The transverse-field Ising model on a polyhedron of 8 quadrilaterals and 4 pentagons, at Γ = 1

With Pauli matrices on 16 sites, H = C − Γ Σ Xᵢ and C = Σ J ZᵢZⱼ over 26 bonds:
J = 1 on the path 1–2–…–16, 1–4, 1–6, 2–15, 3–11, 4–10, 5–8, 6–14, 7–13, 9–12, 11–16, 13–16
Bound the lowest energy E₀.

Bounds are rounded outwards (lower ones down, upper ones up), and the values g(b) are rounded down before they are summed. Errors come from the printed bounds.

C is least, −22, in 2 configurations, such as {2,4,6,8,9,11,13,15} down, which frustrates 2–15, 8–9. So −22 − 16×1 = −38 ≤ E₀ ≤ −22. Give each site half of its bonds' energy, of size at most ½Σ|J|. Xᵢ anticommutes with that, so E₀ ≥ −12×√(1² + 1.5²) − 4×√(1² + 2²) ≥ −30.578.

No off-diagonal element is positive, so E₀ ≥ min Hψ/ψ over configurations, for any ψ > 0 (Barta). Take ψ = r^(C/2) with r = 0.69. If flipping site i raises C by 2bᵢ, then Hψ/ψ = Σ g(bᵢ) with g(b) = −b/2 − 0.69ᵇ, which is at least −2.227 at b = 4, −1.829 at 3, −1.477 at 2, −1.19 at 1, −1 at 0, −0.95 at −1, −1.101 at −2, −1.545 at −3, −2.412 at −4. The worst configuration at 7 of the 23 values of C:
C | configurations | down spins of the worst | Hψ/ψ
−22 | 2 | {2,4,6,8,9,11,13,15} | 4g(4) + 8g(3) + 4g(1) ≥ −28.3
−20 | 8 | {2,4,6,8,9,11,13} | 4g(4) + 7g(3) + 4g(1) + g(−1) ≥ −27.421
−18 | 28 | {2,4,6,8,11,13} | 4g(4) + 6g(3) + 4g(1) + 2g(−1) ≥ −26.542
−8 | 2784 | {1,3,5,7,8,10,12} | g(4) + 5g(3) + 2g(2) + 3g(1) + g(0) + g(−1) + 3g(−3) ≥ −24.481
0 | 10,592 | {1,3,5,8,10} | g(4) + 3g(3) + 4g(1) + 2g(0) + g(−1) + 4g(−3) + g(−4) ≥ −24.016
8 | 2848 | {1,3,5} | 3g(3) + g(2) + g(1) + g(0) + g(−1) + g(−2) + 7g(−3) + g(−4) ≥ −24.432
26 | 2 | {} | 12g(−3) + 4g(−4) ≥ −28.188
The other 16 values of C give at least −26.687, so Barta's bound is E₀ ≥ −28.3.

The eigenvector certifies −25.61675 ≤ E₀ ≤ −25.61674. It has mean X ≈ 0.43, and weight ≈ 0.36 on the 2 minima of C. Optimized Barta and Rayleigh bounds, with sizes counted after symmetry, and errors from that upper end relative to the 3.61674 that it gains below −22:
  log ψ ∝ C (1 parameter, 0.1 s): −28.287 (74%) and −24.507 (31%)
  a weight per bond (4 parameters, 0.1 s): −27.503 (52%) and −25.059 (15%)
  + ZᵢZⱼ at distance 2 (12 parameters, 0.4 s): −26.039 (12%) and −25.467 (4.1%)
  + all ZᵢZⱼ (21 parameters, 0.4 s): −25.935 (8.8%) and −25.533 (2.3%)
  + any function of each bᵢ (25 parameters, 0.8 s): −25.732 (3.2%) and −25.583 (0.93%)
Minimizing ⟨H⟩ subject only to ⟨O†O⟩ ≥ 0 needs no enumeration. It gives −26.381 (21%; 66 moments) with O spanned by 1 and single Paulis, −26.381 (21%; 152 moments) with bond ZZ too and −25.783 (4.6%; 1078 moments, 3 s) with all bond strings.

The two simple lower bounds at other fields, each retuned, with wC shared out among the sites and the rest bounded by C's minimum:
Γ | w | anticommutation ≥ | r | Barta ≥ | E₀ ≤
0.25 | 0.25 | −24.15 | 0.472 | −22.74 | −22.23
3 | 1 | −54.68 | 0.856 | −53.77 | −50.31
10 | 1 | −162.14 | 0.9518 | −161.91 | −160.65